Excited levels of a sum of two powers, bounded by tangent power laws

In the continuum in three dimensions, H = −∇² + V(r) (ħ = 1, mass ½), with V(r) = r⁴ + √r. A level (n,ℓ) has n radial nodes and angular momentum ℓ. Bound (0,5), (1,4), (2,3), (4,0), (1,5), (3,4), (0,12), (8,1) and (0,20), with errors relative to each level's kinetic energy.

Bounds are rounded outwards (lower ones down, upper ones up). Errors and gaps come from the printed numbers.

Here V′ = 0.5/√r + 4r³ is positive, and V″ = 12r² − 0.25/r^(3/2). If V is a convex function of h(r), each tangent c + a h lies below V and bounds every level from below, by min–max. Concavity gives upper bounds. Any contact radius t is valid. The tables round the best t, and give the tangent's a and c, the level in the potential a h, and the bound that results. Errors are measured from the middle of the node count's intervals, in the last table.

For h = −1/r, rV″ + 2V′ = 0.75/√r + 20r³ is positive, so V is convex in h. Then a = 0.5t^(3/2) + 4t⁵ and c = 1.5√t + 5t⁴. The Coulomb levels give E ≥ c − 0.25a²/N², with N = n + ℓ + 1. This is best where t³V′ = 0.5t^(5/2) + 4t⁶ equals 2N².
level | N | t | a | c | level of a h | lower | error
(0,5) | 6 | 1.61 | 44.29 | 35.50 | −13.62 | 21.8 | 21%
(1,4) | 6 | 1.61 | 44.29 | 35.50 | −13.62 | 21.8 | 49%
(2,3) | 6 | 1.61 | 44.29 | 35.50 | −13.62 | 21.8 | 66%
(4,0) | 5 | 1.52 | 33.39 | 28.54 | −11.15 | 17.3 | 95%
(1,5) | 7 | 1.7 | 57.903 | 43.72 | −17.11 | 26.6 | 44%
(3,4) | 8 | 1.78 | 72.66 | 52.20 | −20.62 | 31.5 | 68%
(0,12) | 13 | 2.1 | 164.9 | 99.41 | −40.22 | 59.1 | 11%
(8,1) | 10 | 1.92 | 105.698 | 70.026 | −27.930 | 42.0 | 93%
(0,20) | 21 | 2.5 | 392.6 | 197.68 | −87.38 | 110.3 | 7.6%

For h = √r, rV″ + V′/2 = 14r³ is positive, so V is convex in h. Then a = 1 + 8t^(7/2) and c = −7t⁴. By scaling, E ≥ c + ε a^(4/5), where ε is a node-count bound for −∇² + √r.
level | ε | t | a | c | level of a h | lower | error
(0,5) | 3.4424 | 1.64 | 46.19 | −50.64 | 73.88 | 23.2 | 12%
(1,4) | 3.5727 | 1.69 | 51.199 | −57.10 | 83.25 | 26.1 | 28%
(2,3) | 3.7027 | 1.74 | 56.59 | −64.16 | 93.48 | 29.3 | 36%
(4,0) | 3.7933 | 1.78 | 61.195 | −70.27 | 101.95 | 31.6 | 46%
(1,5) | 3.7704 | 1.77 | 60.02 | −68.71 | 99.78 | 31.0 | 25%
(3,4) | 4.1726 | 1.93 | 80.899 | −97.12 | 140.20 | 43.0 | 37%
(0,12) | 4.6425 | 2.1 | 108.364 | −136.14 | 197.09 | 60.9 | 6.3%
(8,1) | 4.9579 | 2.2 | 127.348 | −163.98 | 239.49 | 75.5 | 46%
(0,20) | 5.6053 | 2.5 | 198.642 | −273.44 | 386.42 | 112.9 | 4.2%

For h = r⁴, rV″ − 3V′ = −1.75/√r is negative, so V is concave in h. Then a = 0.125/t^(7/2) + 1 and c = 0.875√t. By scaling, E ≤ c + ε a^(1/3), where ε is a node-count bound for −∇² + r⁴.
level | ε | t | a | c | level of a h | upper | error
(0,5) | 23.941 | 1.68 | 1.02034 | 1.1341 | 24.1022 | 25.237 | 0.22%
(1,4) | 30.507 | 1.78 | 1.01661 | 1.1674 | 30.6750 | 31.843 | 0.47%
(2,3) | 37.037 | 1.87 | 1.0140 | 1.197 | 37.209 | 38.41 | 0.59%
(4,0) | 43.982 | 1.95 | 1.012072 | 1.2219 | 44.1583 | 45.39 | 0.77%
(1,5) | 35.735 | 1.85 | 1.014515 | 1.1901 | 35.9071 | 37.098 | 0.36%
(3,4) | 55.528 | 2.1 | 1.0093 | 1.268 | 55.700 | 56.97 | 0.42%
(0,12) | 62.073 | 2.1 | 1.009314 | 1.2680 | 62.2651 | 63.534 | 0.051%
(8,1) | 106.84 | 2.4 | 1.005837 | 1.356 | 107.047 | 108.41 | 0.35%
(0,20) | 114.54 | 2.5 | 1.005060 | 1.3835 | 114.7329 | 116.117 | 0.018%

A validated node count gives the true levels. They are shown with the gap between the best bounds above, the uncertified kinetic energy and mean radius, and the local power 1 + rV″/V′ there:
level | E between | envelope gap | ⟨T⟩ | ⟨r⟩ | power
(0,5) | 25.2011 and 25.2012 | 13% | 16.1 | 1.60 | 3.92
(1,4) | 31.7476 and 31.7477 | 28% | 20.4 | 1.58 | 3.91
(2,3) | 38.264 and 38.265 | 37% | 24.8 | 1.58 | 3.91
(4,0) | 45.164 and 45.165 | 47% | 29.4 | 1.54 | 3.91
(1,5) | 37.0116 and 37.0117 | 26% | 23.9 | 1.67 | 3.93
(3,4) | 56.814 and 56.815 | 38% | 37.1 | 1.74 | 3.94
(0,12) | 63.5128 and 63.5129 | 6.3% | 41.5 | 2.08 | 3.97
(8,1) | 108.162 and 108.163 | 46% | 71.3 | 1.93 | 3.96
(0,20) | 116.1030 and 116.1031 | 4.2% | 76.5 | 2.45 | 3.98

Of the eight steps between these levels in order of energy, the envelopes prove (0,5) < (1,4), (3,4) < (0,12), (0,12) < (8,1) and (8,1) < (0,20). Convexity in −1/r itself (Baumgartner–Grosse–Martin) puts (1,4) above (0,5) and (2,3) above (1,4), in fact by 6.5 and 6.5.